Building the Kantorovich potential of three electrons on 8 sites of a triangular lattice

A finite lattice model has three electrons, at most one per site. Along two unit vectors at 60°, the sites are A (1,0), B (3,0), C (4,0), D (1,1), E (2,1), F (0,2), G (1,2), H (2,2):

  A   B C
   D E
  F G H

The Coulomb pair energy 120/r is rounded to w = 120, 69, 60, 45, 40, 35 at squared distances r² = 1, 3, 4, 7, 9, 12. The mean occupations are ρ = A 0.2, B 0.3, C 0.1, D 0.6, E 0.8, F 0.2, G 0.5, H 0.3. A plan is a mixture of configurations (lists of occupied sites) with these means, and V is the least mean repulsion of any plan. No quantum state with these occupations has less.

The pair energies are
   B   C   D   E   F   G   H
A 60  40 120  69  69  60  45
B    120  69 120  45  60  69
C         45  69  35  45  60
D            120 120 120  69
E                 69 120 120
F                    120  60
G                        120

Given any potential u on the sites, call a configuration's repulsion minus its sum of u its net energy. If c is the lowest of the 56 net energies, averaging gives V ≥ c + Σ u_i ρ_i. Start from u = 0. The lowest configuration is ACF, so V ≥ c = 40 + 69 + 35 = 144.

If every lowest configuration has at most k electrons in a set S, but ρ(S) > k, raising u on S by δ gains δ(ρ(S) − k), until a fuller configuration ties. Each step scans many sets for an S with a large gain. It lists the configurations that are lowest, then one that ties with them soonest and its present net energy.
1. S = BDE has ρ = 1.7 but gets none from ACF. CEF has 1 there, at 173, so δ = 29. Now u = (0, 29, 0, 29, 29, 0, 0, 0), c = 144, V ≥ 193.3.
2. S = EGH has ρ = 1.6 but gets at most 1 from ACF, CEF. AEH has 2 there, at 234 − 29 = 205, so δ = 61. Now u = (0, 29, 0, 29, 90, 0, 61, 61), c = 83, V ≥ 229.9.
3. S = DE has ρ = 1.4 but gets 1 from AEH, CEF, CEG. CDE has 2 there, at 234 − 29 − 90 = 115, so δ = 32. Now u = (0, 29, 0, 61, 122, 0, 61, 61), c = 51, V ≥ 242.7.
4. S = BDEFG has ρ = 2.4 but gets at most 2 from AEH, CDE, CEF, CEG. BEF has 3 there, at 234 − 29 − 122 = 83, so δ = 32. Now u = (0, 61, 0, 93, 154, 32, 93, 61), c = −13, V ≥ 255.5.
5. S = ADEFGH has ρ = 2.6 but gets 2 from BEF, CDE, CEF, CEG. DEH has 3 there, at 309 − 93 − 154 − 61 = 1, so δ = 14. Now u = (14, 61, 0, 107, 168, 46, 107, 75), c = −41, V ≥ 263.9.
6. S = DFG has ρ = 1.3 but gets 1 from BEF, CDE, CEF, CEG, DEH. BDG has 2 there, at 249 − 61 − 107 − 107 = −26, so δ = 15. Now u = (14, 61, 0, 122, 168, 61, 122, 75), c = −56, V ≥ 268.4.
7. S = DEFG has ρ = 2.1 but gets 2 from BDG, BEF, CDE, CEF, CEG, DEH. DEG has 3 there, at 360 − 122 − 168 − 122 = −52, so δ = 4. Now u = (14, 61, 0, 126, 172, 65, 126, 75), c = −64, V ≥ 268.8.
8. S = A has ρ = 0.2 but gets none from BDG, BEF, CDE, CEF, CEG, DEG, DEH. AEG has 1 there, at 249 − 14 − 172 − 126 = −63, so δ = 1. Now u = (15, 61, 0, 126, 172, 65, 126, 75), c = −64, V ≥ 269.

The lowest configurations can now be mixed into ρ, and such a plan attains the bound:
probability | configuration | repulsion | sum of u
0.3 | DEH | 120 + 69 + 120 = 309 | 373
0.2 | AEG | 69 + 60 + 120 = 249 | 313
0.2 | BDG | 69 + 60 + 120 = 249 | 313
0.1 | BEF | 120 + 45 + 69 = 234 | 298
0.1 | CEF | 69 + 35 + 69 = 173 | 237
0.1 | DEG | 120 + 120 + 120 = 360 | 424
Hence V = 0.3·309 + 0.2·249 + 0.2·249 + 0.1·234 + 0.1·173 + 0.1·360 = 269, which is 89.86 below the mean field, Σ_{i<j} w_ij ρ_i ρ_j = 358.86. Relative to that 89.86, the gap was 139% initially, 44% after step 2, 15% after step 4, 0.67% after step 6 and 0.22% after step 7.

Since c doesn't depend on ρ, the same u is a tangent bound for every other density:
charge moved | tangent bound | exact | an optimal plan
0.1 from A to H | 269 + 0.1·60 = 275 | 275.1 | 0.3 DEH + 0.2 BDG + 0.1 AEG + 0.1 BEF + 0.1 CEG + 0.1 DEG + 0.1 EFH
0.1 from F to E | 269 + 0.1·107 = 279.7 | 280.2 | 0.3 DEH + 0.2 AEG + 0.1 BDG + 0.1 BEF + 0.1 BEG + 0.1 CDE + 0.1 DEG
0.4 from G to C | 269 − 0.4·126 = 218.6 | 224 | 0.4 CDE + 0.2 BDH + 0.1 AEG + 0.1 AEH + 0.1 BEF + 0.1 CEF
0.5 from G to H | 269 − 0.5·51 = 243.5 | 252.5 | 0.4 DEH + 0.2 AEH + 0.2 BDH + 0.1 BEF + 0.1 CEF